Grand potential of free fermions on the cubic net of linked octahedra at T = 1/2

The infinite cubic net of linked octahedra has sites A to F in each cell (r₁,r₂,r₃). The bonds are A–B, A–C, A–D, A–E, A–F(0,0,−1), B–C, B–D, B–E(0,−1,0), B–F, C–D(−1,0,0), C–E, C–F, D–E, D–F, E–F and their translates, where a bare letter means cell 0. Spinless fermions hop with the one-particle matrix h, whose elements are −1 on every bond, with site energies 1 on A and −1 on B, C, D, E, F measured from the chemical potential. With Boltzmann's constant 1, bound W = −1/3 − T ln 2 − Ω, where Ω is the grand potential per site.

Bounds are rounded outwards (lower ones down, upper ones up), and the gaps between them come from the printed numbers.

Over h's eigenvalues ε, Ω = ⟨ε⟩/2 − T⟨ln 2cosh(ε/2T)⟩. So W is the mean of g(x) = (1/2) ln cosh(√x) over the spectrum of x = h². As a sum of T ln(1 + x/ν²) over Matsubara frequencies ν, g has derivatives of alternating sign. The largest absolute row sum of h is 6, so x ≤ 36.

Summing the squares in a row of hᵏ gives the diagonal of h²ᵏ.
At A, h²: 6×1² = 6; h⁴: 6² + 4² + 4×2² + 8×1² = 76; h⁶: 4×17² + 12² + 10² + 2×4² + 8×3² + 2² + 20×1² = 1528; h⁸: 84² + 76² + 4×68² + 9×24² + 2×8² + 12×6² + 17×4² + 4×2² + 24×1² = 37384.
At B, C, D and E, h²: 6×1² = 6; h⁴: 6² + 4×4² + 2×2² + 8×1² = 116; h⁶: 23² + 22² + 2×21² + 18² + 17² + 12² + 5×5² + 2×4² + 3×3² + 20×1² = 2856.
At F, h²: 6×1² = 6; h⁴: 6² + 5×4² + 8×1² = 124; h⁶: 4×23² + 22² + 12² + 10² + 4×5² + 2×4² + 4×3² + 20×1² = 3032.

For k = 0, 1, …, the moments mₖ = ⟨xᵏ⟩ begin 1, 6, 332/3, 2664, 205736/3, 5442208/3, 146561024/3, 1335241088. The means of (36 − x)xᵏ begin 30, 316/3, 1320, 81976/3, 1964288/3, 49358464/3.

A Gauss, Radau or Lobatto rule replaces the spectrum by a few weighted nodes with the same moments up to order K, fixing none, one or both ends of x's range as nodes. The others are the roots of a polynomial that is orthogonal under the weight which vanishes at those ends. The rule integrates a Hermite interpolant of g, whose remainder has one sign, so rules with a node at 0 give lower bounds and the others upper bounds.
K = 1: Lobatto gives (5/6) g(0) + (1/6) g(36), so W ≥ 0.442.
   Gauss gives g(6), so W ≤ 0.882.
K = 2: Radau gives (56/83) g(0) + (27/83) g(166/9), so W ≥ 0.585.
   Radau gives (675/731) g(158/45) + (56/731) g(36) ≈ 0.5559 + 0.2033, so W ≤ 0.760.
K = 3: Lobatto gives 0.59985 g(0) + 0.35816 g(990/79) + 0.041991 g(36) ≈ 0 + 0.510 + 0.111, so W ≥ 0.621.
   Gauss, from the roots of 42x² − 1125x + 2102, gives 0.8250 g(2.021) + 0.1750 g(24.76) ≈ 0.324 + 0.375, so W ≤ 0.699.
K = 4: Radau, from the roots of 2102x² − 65619x + 277018, gives 0.4185 g(0) + 0.43623 g(5.0331) + 0.145294 g(26.1843) ≈ 0 + 0.34059 + 0.32139, so W ≥ 0.661.
   Radau, from the roots of 16034x² − 382905x + 638926, gives 0.8035 g(1.805) + 0.18133 g(22.076) + 0.01518 g(36) ≈ 0.2877 + 0.3632 + 0.0403, so W ≤ 0.692.
K = 5: Lobatto, from the roots of 319463x² − 9252814x + 33078622, gives 0.3690 g(0) + 0.47115 g(4.1775) + 0.1536 g(24.79) + 0.006224 g(36) ≈ 0 + 0.3221 + 0.3292 + 0.0165, so W ≥ 0.667.
   Gauss, from the roots of 86944x³ − 3479730x² + 31964321x − 38314622, gives 0.73679 g(1.4064) + 0.1393 g(11.60) + 0.123932 g(27.0199) ≈ 0.2144 + 0.1890 + 0.2792, so W ≤ 0.683.

Gaps are relative to the last row's midpoint, W ≈ 0.674, and some odd K are skipped.
K | W ≥ | W ≤ | gap/W
6 | 0.6712 | 0.6790 | 1.2%
7 | 0.6722 | 0.6759 | 0.55%
8 | 0.6734 | 0.6754 | 0.30%
10 | 0.67418 | 0.67473 | 0.082%
12 | 0.67430 | 0.67446 | 0.024%
14 | 0.674366 | 0.674409 | 0.0064%
These rules and 14 exact moments took 1 s. The high-temperature series begins 3/2 − 83/18 + 148/5 − 437189/1890 ≈ −204.8, with growing terms. Over a range of T, K = 8 gives:
T | W ≥ | W ≤
2 | 0.322593 | 0.322594
1 | 0.504076 | 0.504103
1/2 | 0.6734 | 0.6754
1/4 | 0.790 | 0.806
1/8 | 0.853 | 0.888

Now reverse the hopping's sign on the E–F bonds.
At A, h²: 6×1² = 6; h⁴: 6² + 5×2² + 8×1² = 64; h⁶: 3×15² + 11² + 10² + 6² + 5×3² + 3×2² + 23×1² = 1012.
At B, h²: 6×1² = 6; h⁴: 6² + 3×4² + 3×2² + 8×1² = 104; h⁶: 22² + 2×19² + 17² + 15² + 12² + 8² + 2×5² + 5×3² + 2×2² + 21×1² = 2052.
At C and D, h²: 6×1² = 6; h⁴: 6² + 2×4² + 4×2² + 8×1² = 92; h⁶: 19² + 18² + 2×15² + 14² + 13² + 12² + 2×5² + 2×4² + 5×3² + 21×1² = 1792.
At E, h²: 6×1² = 6; h⁴: 6² + 5×2² + 8×1² = 64; h⁶: 14² + 2×13² + 12² + 11² + 8² + 3×5² + 4×3² + 2×2² + 22×1² = 1004.
At F, h²: 6×1² = 6; h⁴: 6² + 4² + 3×2² + 8×1² = 72; h⁶: 17² + 2×15² + 14² + 10² + 6² + 5² + 6×3² + 2×2² + 22×1² = 1180.
The moments become 1, 6, 244/3, 1472, 89480/3, 1900888/3, …, first differing at m₂. With the same K for both models, it takes K = 4 to prove that this lowers Ω, by W ≥ 0.725 against the old bound, W ≤ 0.692.